BH₄⁸⁺ as an even chain of five: a lower bound from the local energy of a combination of Slater functions

An electron moves around these fixed nuclei, with positions (x, y, z) in bohr:
  1: charge 5 at (0, 0, −0.025)
  2: charge 1 at (0, 0, 0.295)
  3: charge 1 at (0, 0, 0.615)
  4: charge 1 at (0, 0, 0.935)
  5: charge 1 at (0, 0, 1.255)
E is the ground-state energy. In atomic units, without the constant repulsion between the nuclei, H = −∇²/2 + V, where V is the sum over the nuclei of −(charge)/(distance from the nucleus). Write Δ for ∇².
A variational calculation with many Gaussians gives E ≈ −18.995 (computed). The task is to prove a lower bound without a basis set.

Terms that are alike share a coefficient, and are written as sums:
  Σ is over all the nuclei
  Σ_A is over nucleus 1
  Σ_B is over nucleus 2
  Σ_C is over nucleus 3
  Σ_D is over nucleus 4
  Σ_F is over nucleus 5
  Σ_K is over the pair (1, 2), 0.32 apart
  Σ_L is over the pair (2, 3), 0.32 apart
  Σ_M is over the pair (3, 4), 0.32 apart
  Σ_N is over the pair (4, 5), 0.32 apart
Inside a sum, a is the electron's distance from the first nucleus and b from the second. So |∇a| = 1 and Δa = 2/a, and c = ∇a·∇b is the cosine of the angle between the directions to the two nuclei. Also r² = x² + y² + z².

For a positive function P, which may have cusps but no kink across a surface, the local energy of φ = P is
  W = Hφ/φ = V − ΔP/(2P).
For any state ψ, integration by parts gives ⟨ψ|H − W|ψ⟩ = ∫|∇ψ − ψ∇φ/φ|²/2 ≥ 0, so E ≥ inf W (Barta's inequality). If P is a linear combination of fixed functions, W ≥ a given bound is one linear constraint on the coefficients for each point, so the best bound comes from linear programs, and needs no integrals. Only a few constraints are active. Adding a multiple of f to P changes W at the rate ((V − W)f − Δf/2)/P. The sum of these rates, weighted by the active constraints' Lagrange multipliers, is the rate at which the best bound starts to change, so it gives the coefficient's sign. The exception is an f that outgrows P far away, as a negative coefficient would then make P negative. Limits are for ε → 0⁺. Where W diverges, the constraint is that its leading coefficient is not negative, and the rates are those of that coefficient. The rates use the printed coefficients. Multipliers and optimized values are only computed. The multipliers add up to 1, apart from those where W diverges, and negligible ones are left out. “Proved” means that P > 0 and W ≥ the bound were verified for all configurations by interval arithmetic on boxes, with 1/r as a coordinate far away, and with each pole bounded through its coefficient. Proved bounds are rounded down, and the gaps and their percentages come from the bounds and E as printed.

Far away, W tends to −k²/2 if P falls off as exp(−kr), so the bound can only approach E if k ≤ √(−2E) ≈ 6.16. Start with equal orbitals on all the nuclei, P = Σ(exp(−5.3a)). At a nucleus, W has a pole with coefficient 5.3/P minus the charge. For one nucleus of each kind:
  nucleus 1: P ≈ 1.224, coefficient −0.670
  nucleus 2: P ≈ 1.407, coefficient 2.767
  nucleus 3: P ≈ 1.434, coefficient 2.696
  nucleus 4: P ≈ 1.407, coefficient 2.767
  nucleus 5: P ≈ 1.224, coefficient 3.330
A negative pole leaves W unbounded below, so this gives no bound.

Each new term comes from a scan of simple ones, with exponents and constants sized from the variational calculation. Every candidate in turn is added, with all the coefficients roughly optimized, and is set aside if that fails or makes them very large. One of the rest is picked by how close its bound comes to the computed E, with a penalty for a long formula. The other candidates shown are sampled afterwards, favouring those that gain, but leaving out any that beat it or nearly tie. Pairs of the candidates shown are tried too, though some may be skipped. A pair is kept only if it looks clearly better than those tried that include the term picked and have no tiny coefficient. The search also tries dropping a term that it added earlier. These tries are reported only when they are adopted.

Round 1. About 160 candidates are tried for a term βf, including these:
  f = Σ_K(exp(−5.3a)/(1 + b)), Δf = Σ_K((−10.6/(a(1 + b)) + 28.09/(1 + b) − 2/(b(1 + b)²) + 10.6c/(1 + b)² + 2/(1 + b)³) exp(−5.3a)).
  f = Σ_K(exp(−1.06a − 4.24b)), Δf = Σ_K((−2.12/a − 8.48/b + 1.1236(17 + 8c)) exp(−1.06a − 4.24b)).
  f = Σ_K(exp(−5.3a − 2.65b)), Δf = Σ_K((−10.6/a − 5.3/b + 7.0225(5 + 4c)) exp(−5.3a − 2.65b)).
  f = Σ_F(a² exp(−5.3a)), Δf = Σ_F((6 − 31.8a + 28.09a²) exp(−5.3a)). It outgrows P far away, so β ≥ 0.
With all the coefficients optimized again:
  f | best β | bound
  Σ_K(exp(−5.3a)/(1 + b)) | 4.7 | −20.7
  Σ_K(exp(−1.06a − 4.24b)) | −0.81 | −31.8
  Σ_K(exp(−5.3a − 2.65b)) | 7.1 | −26.5
  Σ_F(a² exp(−5.3a)) | no bound
Keep Σ_K(exp(−5.3a)/(1 + b)), so that P = Σ(exp(−5.3a)) + β Σ_K(exp(−5.3a)/(1 + b)).
With β = 5, E ≥ −20.71 is proved, which leaves a gap of 1.7 to the computed E.
At the optimum, the active constraint is:
  (1) (0.3, 0, 0.17), 0.33 from nucleus 2: multiplier 1

Round 2. About 160 candidates are tried for a term γf, including these:
  f = Σ_M(exp(−5.3a − 2.65b)), Δf = Σ_M((−10.6/a − 5.3/b + 7.0225(5 + 4c)) exp(−5.3a − 2.65b)).
  f = z exp(−5.3√(0.2 + r²))/(0.2 + r²), Δf = (−26.5z/((0.2 + r²)√(0.2 + r²)) − 10z/(0.2 + r²)² + 28.09r²z/(0.2 + r²)² + 26.5r²z/((0.2 + r²)²√(0.2 + r²)) + 8r²z/(0.2 + r²)³) exp(−5.3√(0.2 + r²)).
  f = Σ_B(a exp(−5.3a)), Δf = Σ_B((2/a − 21.2 + 28.09a) exp(−5.3a)). It outgrows P far away, so γ ≥ 0.
  f = Σ_D(a exp(−10a)), Δf = Σ_D((2/a − 40 + 100a) exp(−10a)).
With all the coefficients optimized again:
  f | rate at (1) | best γ | bound
  Σ_M(exp(−5.3a − 2.65b)) | −0.13 | −0.96 | −20.59
  z exp(−5.3√(0.2 + r²))/(0.2 + r²) | 0.56 | 0.49 | −20.47
  Σ_B(a exp(−5.3a)) | 0.53 | 3.0 | −20.17
  Σ_D(a exp(−10a)) | −0.0063 | −7.8 | −20.66
Keep Σ_B(a exp(−5.3a)), so that P = Σ(exp(−5.3a)) + β Σ_K(exp(−5.3a)/(1 + b)) + γ Σ_B(a exp(−5.3a)).
With γ = 3 and β = 16, E ≥ −20.19 is proved, which leaves a gap of 1.2.
At the optimum, the active constraints are:
  (1) (0, 0, −0.17), 0.15 from nucleus 1: multiplier 0.78
  (2) (0.24, 0, 0.33), 0.24 from nucleus 2: multiplier 0.22

Round 3. So far k = 5.3. Try other values in P = Σ(exp(−ka)) + β Σ_K(exp(−ka)/(1 + b)) + γ Σ_B(a exp(−ka)), optimizing the coefficients for each:
  k = 4.4: no bound
  k = 4.9: no bound
  k = 5.3: −20.17
  k = 5.7: −20.82
  k = 6.1: −21.83
So k stays at 5.3.

Round 4. About 160 candidates are tried for a term δf, including these:
  f = Σ_A(exp(−5.3a)), Δf = Σ_A((28.09 − 10.6/a) exp(−5.3a)).
  f = Σ_F(a exp(−10a)), Δf = Σ_F((2/a − 40 + 100a) exp(−10a)).
  f = Σ_L((a + b) exp(−2.65a − 2.65b)), Δf = Σ_L((2/a − 5.3(a + b)/a + 2/b − 5.3(a + b)/b − 10.6(1 + c) + 14.045(1 + c)(a + b)) exp(−2.65a − 2.65b)).
  f = Σ_B(exp(−10a)), Δf = Σ_B((100 − 20/a) exp(−10a)).
  f = Σ_K(exp(−5a − 5b)), Δf = Σ_K((−10/a − 10/b + 50 + 50c) exp(−5a − 5b)).
With all the coefficients optimized again:
  f | rates at (1), (2) | weighted sum | best δ | bound
  Σ_A(exp(−5.3a)) | 0.25, −0.13 | 0.17 | 2.1 | −19.86
  Σ_F(a exp(−10a)) | −0.0000090, −0.0010 | −0.00023 | no gain (meaning under about 1% of what is left to gain)
  Σ_L((a + b) exp(−2.65a − 2.65b)) | −0.147, 0.493 | −0.0062 | no gain
  Σ_B(exp(−10a)) | −0.080, −0.41 | −0.15 | −0.19 | −20.14
  Σ_K(exp(−5a − 5b)) | −0.20, −0.17 | −0.19 | −1.9 | −19.74
Keep Σ_K(exp(−5a − 5b)), so that P = Σ(exp(−5.3a)) + β Σ_K(exp(−5.3a)/(1 + b)) + γ Σ_B(a exp(−5.3a)) + δ Σ_K(exp(−5a − 5b)).
With δ = −1.87, γ = 2.3 and β = 11.2, E ≥ −19.75 is proved, which leaves a gap of 0.76.
At the optimum, the active constraints are:
  (1) (0.23, 0, 0.17), 0.26 from nucleus 2: multiplier 0.55
  (2) (0, 0, −0.17), 0.15 from nucleus 1: multiplier 0.41
  (3) (0, 0, 0.23), 0.065 from nucleus 2: multiplier 0.04

Round 5. About 160 candidates are tried for a term ηf, including these:
  f = Σ_C(exp(−5.3a)), Δf = Σ_C((28.09 − 10.6/a) exp(−5.3a)).
  f = Σ_K(b² exp(−5.3a)), Δf = Σ_K((6 − 10.6b²/a + 28.09b² − 21.2bc) exp(−5.3a)). It outgrows P far away, so η ≥ 0.
  f = Σ_C(exp(−5.3a)/(1 + a)), Δf = Σ_C((−10.6/(a(1 + a)) + 28.09/(1 + a) − 2/(a(1 + a)²) + 10.6/(1 + a)² + 2/(1 + a)³) exp(−5.3a)).
  f = Σ_C(exp(−10a)), Δf = Σ_C((100 − 20/a) exp(−10a)).
  f = exp(−10√(0.2 + r²)), Δf = (100r²/(0.2 + r²) + 10r²/((0.2 + r²)√(0.2 + r²)) − 30/√(0.2 + r²)) exp(−10√(0.2 + r²)).
  f = Σ_B(exp(−10a)).
  f = Σ_K(exp(−2.65a − 5.3b)), Δf = Σ_K((−5.3/a − 10.6/b + 7.0225(5 + 4c)) exp(−2.65a − 5.3b)).
With all the coefficients optimized again:
  f | rates at (1), (2), (3) | weighted sum | best η | bound
  Σ_C(exp(−5.3a)) | −0.24, −0.10, −0.75 | −0.20 | −0.68 | −19.61
  Σ_K(b² exp(−5.3a)) | −0.178, 0.284, −0.271 | 0.0077 | no gain
  Σ_C(exp(−5.3a)/(1 + a)) | −0.22, −0.063, −0.60 | −0.17 | −0.66 | −19.64
  Σ_C(exp(−10a)) | −0.098, −0.0054, −0.26 | −0.067 | −0.38 | −19.72
  exp(−10√(0.2 + r²)) | 0.013, 0.0080, −0.0054 | 0.010 | 7.2 | −19.70
  Σ_B(exp(−10a)) | −0.51, −0.11, 12 | 0.15 | no gain
  Σ_K(exp(−2.65a − 5.3b)) | 0.076, −0.31, 6.9 | 0.19 | 4.5 | −19.52
Keep Σ_K(exp(−2.65a − 5.3b)), so that P = Σ(exp(−5.3a)) + β Σ_K(exp(−5.3a)/(1 + b)) + γ Σ_B(a exp(−5.3a)) + δ Σ_K(exp(−5a − 5b)) + η Σ_K(exp(−2.65a − 5.3b)).
With η = 5, δ = −9.5, γ = 4.2 and β = 23.2, E ≥ −19.53 is proved, which leaves a gap of 0.54.
At the optimum, the active constraints are:
  (1) (0, 0, −0.2), 0.18 from nucleus 1: multiplier 0.74
  (2) (0.26, 0, 0.45), 0.30 from nucleus 2: multiplier 0.15
  (3) (0, 0, 0.16), 0.14 from nucleus 2: multiplier 0.11

Round 6. About 160 candidates are tried for a term ζf, including these:
  f = Σ_M((a − b)² exp(−2.65a − 2.65b)), Δf = Σ_M((4(a − b)/a − 5.3(a − b)²/a − 4(a − b)/b − 5.3(a − b)²/b + 4(1 − c) + 14.045(1 + c)(a − b)²) exp(−2.65a − 2.65b)).
  f = Σ_K((a + b) exp(−2.65a − 2.65b)), Δf = Σ_K((2/a − 5.3(a + b)/a + 2/b − 5.3(a + b)/b − 10.6(1 + c) + 14.045(1 + c)(a + b)) exp(−2.65a − 2.65b)).
  f = Σ_N((a² − b²) exp(−10a)), Δf = Σ_N((−60a + 20b²/a + 100a² − 100b² + 40bc) exp(−10a)).
  f = Σ_B(a exp(−10a)), Δf = Σ_B((2/a − 40 + 100a) exp(−10a)).
  f = Σ_K(exp(−5.3a − 2.65b)).
  f = Σ_L(exp(−5.3a)/(0.3 + b)), Δf = Σ_L((−10.6/(a(0.3 + b)) + 28.09/(0.3 + b) − 2/(b(0.3 + b)²) + 10.6c/(0.3 + b)² + 2/(0.3 + b)³) exp(−5.3a)).
With all the coefficients optimized again:
  f | rates at (1), (2), (3) | weighted sum | best ζ | bound
  Σ_M((a − b)² exp(−2.65a − 2.65b)) | −0.0018, 0.027, −0.0085 | 0.0018 | 4.8 | −19.51
  Σ_K((a + b) exp(−2.65a − 2.65b)) | −0.053, 0.33, −0.41 | −0.035 | −0.84 | −19.50
  Σ_N((a² − b²) exp(−10a)) | 0.000069, 0.016, 0.0014 | 0.0026 | 3.3 | −19.51
  Σ_B(a exp(−10a)) | −0.014, 0.046, 0.099 | 0.0074 | 1.1 | −19.51
  Σ_K(exp(−5.3a − 2.65b)) | −0.16, −0.14, 0.79 | −0.053 | −4.8 | −19.36
  Σ_L(exp(−5.3a)/(0.3 + b)) | −0.21, 0.51, 0.0032 | −0.079 | −0.097 | −19.51
Keep Σ_K(exp(−5.3a − 2.65b)), so that P = Σ(exp(−5.3a)) + β Σ_K(exp(−5.3a)/(1 + b)) + γ Σ_B(a exp(−5.3a)) + δ Σ_K(exp(−5a − 5b)) + η Σ_K(exp(−2.65a − 5.3b)) + ζ Σ_K(exp(−5.3a − 2.65b)).
With ζ = −5, η = 4.6, δ = −5.7, γ = 5.7 and β = 26.4, E ≥ −19.37 is proved, which leaves a gap of 0.38.

In all, P = Σ(exp(−5.3a)) + 26.4 Σ_K(exp(−5.3a)/(1 + b)) + 5.7 Σ_B(a exp(−5.3a)) − 5.7 Σ_K(exp(−5a − 5b)) + 4.6 Σ_K(exp(−2.65a − 5.3b)) − 5 Σ_K(exp(−5.3a − 2.65b))
gives E ≥ −19.37. The gap is 2.0% of the binding energy, −E.